Casimir bounds for Cr₁₆ as a Möbius ladder with 8 rungs

All 16 sites are Cr³⁺ (s = 3/2). H = Σ J Sᵢ·Sⱼ over 24 bonds (model values, cm⁻¹):
J = 20 on 1–2, 1–16, 2–3, 3–4, 4–5, 5–6, 6–7, 7–8, 8–9, 9–10, 10–11, 11–12, 12–13, 13–14, 14–15, 15–16
J = 12 on 1–9, 2–10, 3–11, 4–12, 5–13, 6–14, 7–15, 8–16
Bound E₀, the lowest of its 4.3×10⁹ energies, by splitting H into solvable pieces.

Bounds, including those in the coupled state's steps, are rounded outwards (lower ones down, upper ones up). Gaps, the slack and its shares come from the printed numbers.

If H is a sum of pieces, E₀ is at least the sum of their lowest eigenvalues. S(A) sums the spins on the sites A, so S(A)² = Σ s(s+1) + 2Σ Sᵢ·Sⱼ. Two such spins of sizes a and b, coupled to c (written a ⊗ b → c), have S(A)·S(B) = [c(c+1) − a(a+1) − b(b+1)]/2. Images are under the 32 symmetries generated by (2 16)(3 15)(4 14)(5 13)(6 12)(7 11)(8 10) and (1 2 3 4 5 6 7 8 9 10 11 12 13 14 15 16).

Minimizing each bond, E₀ ≥ −16×20×(3/2)×(3/2 + 1) − 8×12×(3/2)×(3/2 + 1) = −1560. That would need S₁·S(2,9,16) = −3×3.75 = −11.25, below its minimum −8.25.

A star is a site with some of its neighbours. A linear program shares the couplings among stars:
  6 S₁·S(2,9,16) ≥ −6×(3/2)×(9/2 + 1) = −49.5 [16 images]
  4 S₁·S(2,16) ≥ −4×(3/2)×(3 + 1) = −24 [16 images]
Pairs in several pieces get their full J: 2×6 + 2×4 = 20 on 1–2; 2×6 = 12 on 1–9 (and pairs equivalent by symmetry). So E₀ ≥ −16×49.5 − 16×24 = −1176. Bicliques such as S(1,8)·S(9,16) gain nothing.

Any state's mean energy bounds E₀ from above. A collinear state with 2, 4, 6, 8, 9, 11, 13, 15 down frustrates 1–16, 8–9 and gives −14×45 − 8×27 + 2×45 = −756. In a coupled state Sᵢ acts as gᵢS(A) (projection theorem), with g = 1 at first. Joining A to B adds the energy K times the product S(A)·S(B), where K = Σ J gᵢgⱼ over the bonds between them:
  Align S(1,10) to 3: g = 1/2.
  Align S(4,11) to 3: g = 1/2.
  Align S(5,12) to 3: g = 1/2.
  Align S(6,13) to 3: g = 1/2.
  Align S(7,14) to 3: g = 1/2.
  Align S(8,15) to 3: g = 1/2.
  S(8,15) with S₁₆, 3 ⊗ 3/2 → 3/2: product (3.75 − 12 − 3.75)/2 = −6, K = 12×(1/2) + 20×(1/2) = 16, energy −96; g scales by (12 − 6)/3.75 = 8/5 and −3/5.
  S(1,10) with S₉, 3 ⊗ 3/2 → 3/2: product (3.75 − 12 − 3.75)/2 = −6, K = 12×(1/2) + 20×(1/2) = 16, energy −96; g scales by (12 − 6)/3.75 = 8/5 and −3/5.
  S(7,14) with S(8,15,16), 3 ⊗ 3/2 → 3/2: product (3.75 − 12 − 3.75)/2 = −6, K = 2×20×(1/2)×(4/5) + 12×(1/2)×(4/5) = 20.8, energy −124.8; g scales by (12 − 6)/3.75 = 8/5 and −3/5.
  S(1,9,10) with S₃, 3/2 ⊗ 3/2 → 3: product (12 − 3.75 − 3.75)/2 = 2.25, K = 0, energy 0; g scales by 1/2 and 1/2.
  S(6,13) with S(7,8,14,15,16), 3 ⊗ 3/2 → 3/2: product (3.75 − 12 − 3.75)/2 = −6, K = 2×20×(1/2)×(4/5) + 12×(1/2)×(4/5) = 20.8, energy −124.8; g scales by (12 − 6)/3.75 = 8/5 and −3/5.
  S(5,12) with S(6,7,8,13,14,15,16), 3 ⊗ 3/2 → 3/2: product (3.75 − 12 − 3.75)/2 = −6, K = 2×20×(1/2)×(4/5) + 12×(1/2)×(4/5) = 20.8, energy −124.8; g scales by (12 − 6)/3.75 = 8/5 and −3/5.
  S(1,3,9,10) with S₂, 3 ⊗ 3/2 → 3/2: product (3.75 − 12 − 3.75)/2 = −6, K = 20×(2/5) + 20×(1/2) + 12×(2/5) = 22.8, energy −136.8; g scales by (12 − 6)/3.75 = 8/5 and −3/5.
  S(1,2,3,9,10) with S(4,11), 3/2 ⊗ 3 → 3/2: product (3.75 − 3.75 − 12)/2 = −6, K = 20×(1/2)×(4/5) + 12×(1/2)×(4/5) + 20×(1/2)×(16/25) = 19.2, energy −115.2; g scales by (3.75 − 6)/3.75 = −3/5 and 8/5.
  S(1,2,3,4,9,10,11) with S(5,6,7,8,12…16), 3/2 ⊗ 3/2 → 0: product (0 − 3.75 − 3.75)/2 = −3.75, K = 20×(−48/125)×(81/625) + 2×20×(4/5)×(4/5) + 12×(4/5)×(4/5) + 20×(−108/625)×(36/125) > 31.28, energy < −117.3.
So E₀ ≤ −2×96 − 3×124.8 − 136.8 − 115.2 − 117.3 = −935.7, with S = 0.

method | certified E₀ | relative gap to −1057.4
24 bonds | ≥ −1560.0 | 48%
+ 64 stars | ≥ −1176.0 | 11%
+ 8 bicliques | ≥ −1176.0 | 11%
+ mixtures of S(A)², S(B)², S(A)·S(B) on pairs, ≤ 6 connected sites, stars or bicliques (<0.1 s) | ≥ −1176.0 | 11%
SDP, ⟨O†O⟩ ≥ 0 for O linear in the spins (8 moments, <0.1 s) | ≥ −1468.7 | 39%
SDP, O quadratic (284 moments, 0.5 s) | ≥ −1073.6 | 1.5%
collinear | ≤ −756.0 | 29%
coupled | ≤ −935.7 | 12%
matrix-product state (80 multiplets kept, S = 0, 4 s) | ≤ −1057.4 | 0

Uncertified ⟨Sᵢ·Sⱼ⟩, averaged over images, in the matrix-product state (coupled state in brackets): −2.56 (−2.16) on 1–2, −2.48 (−2.55) on 1–9. The last split's slack, −1057.4 + 1176 = 118.6, divides among its pieces by how far their means in that state (from unrounded correlations) exceed their minima:
piece | mean | minimum | share with images
6 S₁·S(2,9,16) | −45.6 | −49.5 | 53%
4 S₁·S(2,16) | −20.5 | −24 | 47%